A band-filling lower bound for the infinite-U Hubbard model on the checkerboard lattice at n = 3/8

Spin-½ electrons move on an infinite two-dimensional lattice with sites A and B in each cell, and the operators c are projected so that no site is doubly occupied. Each cell's bonds, with the far end's cell offset in brackets, are of two types:
  α (sides): A–B, A–B(1,0), B–A(0,1), A–B(1,−1)
  β (diagonals): A–A(1,0), B–B(0,1)
Each site has six bonds.

  H = −Σ_bonds t T_ij,

with T_ij = Σ_σ (c†_iσ c_jσ + h.c.) and n_i = n_i↑ + n_i↓. Here t = −1. There are n = 3/8 electrons per site, or 3/4 per cell, and e is the ground-state energy per site. How well does Pauli's principle for the projected operators bound e?

Bounds are rounded outwards (lower ones down, upper ones up), and a tiny safety margin can shift even round values. Gaps come from the printed numbers.

All sites are equivalent, so a ground state averaged over lattice symmetries and spin rotations has ⟨n_iσ⟩ = 3/16. The projected operators obey {c_iσ, c†_jσ} = δ_ij (1 − n_i,−σ), so a level ε of the hopping matrix holds at most 13/16 of an electron of each spin. For any μ,
  e ≥ 0.375μ + 2 avg f(ε), with f = min(0, τ) and τ = (13/16)(ε − μ),
where avg is the mean over the levels.

At wave vector k the levels solve ε² − (2 cos k₁ + 2 cos k₂)ε − 4 − 4 cos k₁ − 4 cos k₂ = 0. Let w sum the products of t over the walks of j steps from A to each site. By j:
    1: −1 on A(−1,0), B(0,−1), B, B(1,−1), A(1,0), B(1,0). Σw² = 6.
    2: 6 on A; 2 on 8 sites; 1 on 14 sites. Σw² = 82.
    3: −14 on 4 sites; −13 on A(−1,0), A(1,0); −12 on A; −8 on A(0,−1), A(0,1); −6 on 4 sites; −5 on 8 sites; −4 on A(−2,0), A(2,0); −2 on 10 sites; −1 on 14 sites. Σw² = 1824.
    4: 82 on A; 58 on 4 sites; 54 on A(−1,0), A(1,0); 50 on A(0,−1), A(0,1); 36 on 4 sites; 32 on 8 sites; 26 on A(−2,0), A(2,0); 14 on 10 sites; 10 on 4 sites; 8 on 8 sites; 6 on A(−3,0), A(3,0); 3 on 16 sites; 2 on A(0,−3), A(0,3); 1 on 14 sites. Σw² = 48850.
    5: −340 on A; −312 on 4 sites; −288 on A(−1,0), A(1,0); −252 on A(0,−1), A(0,1); −200 on 4 sites; −176 on 8 sites; −140 on A(−2,0), A(2,0); −100 on A(0,−2), A(0,2); −98 on 4 sites; −96 on 4 sites; −74 on 4 sites; −60 on 8 sites; −45 on A(−3,0), A(3,0); −30 on 4 sites; −28 on 8 sites; −26 on 4 sites; −20 on A(0,−3), A(0,3); −14 on 4 sites; −11 on 8 sites; −8 on A(−4,0), A(4,0); −6 on 8 sites; −4 on 16 sites; −2 on A(0,−4), A(0,4); −1 on 14 sites. Σw² = 1410736.
The moment M_j = avg ε^j is (−1)^j w at the start, and M_2j = Σw². These and longer walks give M_1 = 0, M_2 = 6, M_3 = 12, M_4 = 82, M_5 = 340, M_6 = 1824, M_7 = 9184 and M_8 = 48850.

A site's |t| add up to 6, so x = ε/6 lies in [−1, 1], and any polynomial p(x) ≤ f there gives a bound. It suffices that p ≤ 0 and p ≤ τ, which exact root isolation confirms. The mean of x^j is M_j/6^j.
  μ = −1.6: τ = 0.8125ε + 1.3, p = −2.499x² + 1.104x − 0.123, and −0.6 + 2(−0.123 − 2.499 × 1/6) gives e ≥ −1.6790.
  μ = −1.9: τ = 0.8125ε + 1.54375, p = −4.256x⁴ + 4.959x³ − 0.816x² − 0.366x − 0.024, and −0.7125 + 2(−0.024 − 0.816 × 1/6 + 4.959 × 1/18 − 4.256 × 41/648) gives e ≥ −1.0201.
  μ = −2: τ = 0.8125ε + 1.625, p = −16.475x⁶ + 31.771x⁵ − 15.461x⁴ − 2.432x³ + 2.478x² − 0.011x − 0.101, and −0.75 + 2(−0.101 + 2.478 × 1/6 − 2.432 × 1/18 − 15.461 × 41/648 + 31.771 × 85/1944 − 16.475 × 19/486) gives e ≥ −0.8626.
For the last, with each entry rounded from its exact value:
ε | τ | f | p
−6 | −3.250 | −3.250 | −58.887
−4.5 | −2.031 | −2.031 | −13.036
−3 | −0.813 | −0.813 | −1.389
−1.5 | 0.406 | 0 | −0.001
0 | 1.625 | 0 | −0.101
1.5 | 2.844 | 0 | −0.020
3 | 4.063 | 0 | −0.022
4.5 | 5.281 | 0 | −0.026
6 | 6.500 | 0 | −0.231

Upper bounds come from trial states. Uncorrelated sites, filled at random, have energy 0. A Fermi sea with one fixed spin direction on each site (a net spin of 0.19 per site) gives e ≤ −0.749938. Separate strips holding 5/6 of the bonds, in matrix-product states of bond dimension 50, give e ≤ −0.749999. A gap is the distance from a lower bound to −0.749999, relative to the energy 0.749999 gained over the uncorrelated sites.

Higher degrees use longer walks:
highest degree allowed | μ | lower bound | gap | seconds
2 | −1.6 | −1.679000 | 124% | 0.1
4 | −1.9 | −1.020068 | 36% | <0.1
6 | −2 | −0.862548 | 15% | 0.1
8 | −2.02 | −0.820969 | 9.5% | 0.1
12 | −2 | −0.786177 | 4.8% | 0.2
16 | −2 | −0.774262 | 3.2% | 0.4
24 | −2 | −0.762709 | 1.7% | 0.7

Without the projection, the degree-24 bound on the free band is −0.765817, a gap of 2.1%.

Anderson's bound instead spreads one cell of H − μN over equivalent terms of an operator h on the sites A01 B01 A02 B10 A11 B11, numbered from 1, and takes its lowest level over all particle numbers. Sites are named by position, so B10 is site B of cell (1,0). The best weights, at μ = −2, round to
  h = 2(T_14 + T_56)/2 + T_16 + T_45 + 2(T_15 + T_46)/2 + 2(n_1 + n_6)/2 + 2(n_4 + n_5)/2.
With 0, 1, 2, … electrons the lowest levels are about 0.000, 0.000, 0.000, 0.000, 0.000, 0.000, 4.00. The proved minimum gives e ≥ [−0.000001 − 2 × 0.75]/2 ≥ −0.750001.
Below, n varies, and new upper bounds are from mean-field states.
n | no projection | degree 24 | cluster | upper bound
1/8 | −0.260406 | −0.259938 | −0.250001 | −0.249979
1/4 | −0.513797 | −0.512696 | −0.500001 | −0.499959
3/8 | −0.765817 | −0.762709 | −0.750001 | −0.749999
1/2 | −1.015817 | −1.010559 | −1.000001 | −0.999914
3/4 | −1.512705 | −1.362181 | −1.248102 | −0.905238
7/8 | −1.758534 | −0.958451 | −0.750001 | −0.578159
The cluster beats the degree-24 bound in every row.

Result: −0.750001 ≤ e ≤ −0.749999, so the bounds meet to within a few units of the last digit. The lower bound comes from the cluster, as worked above.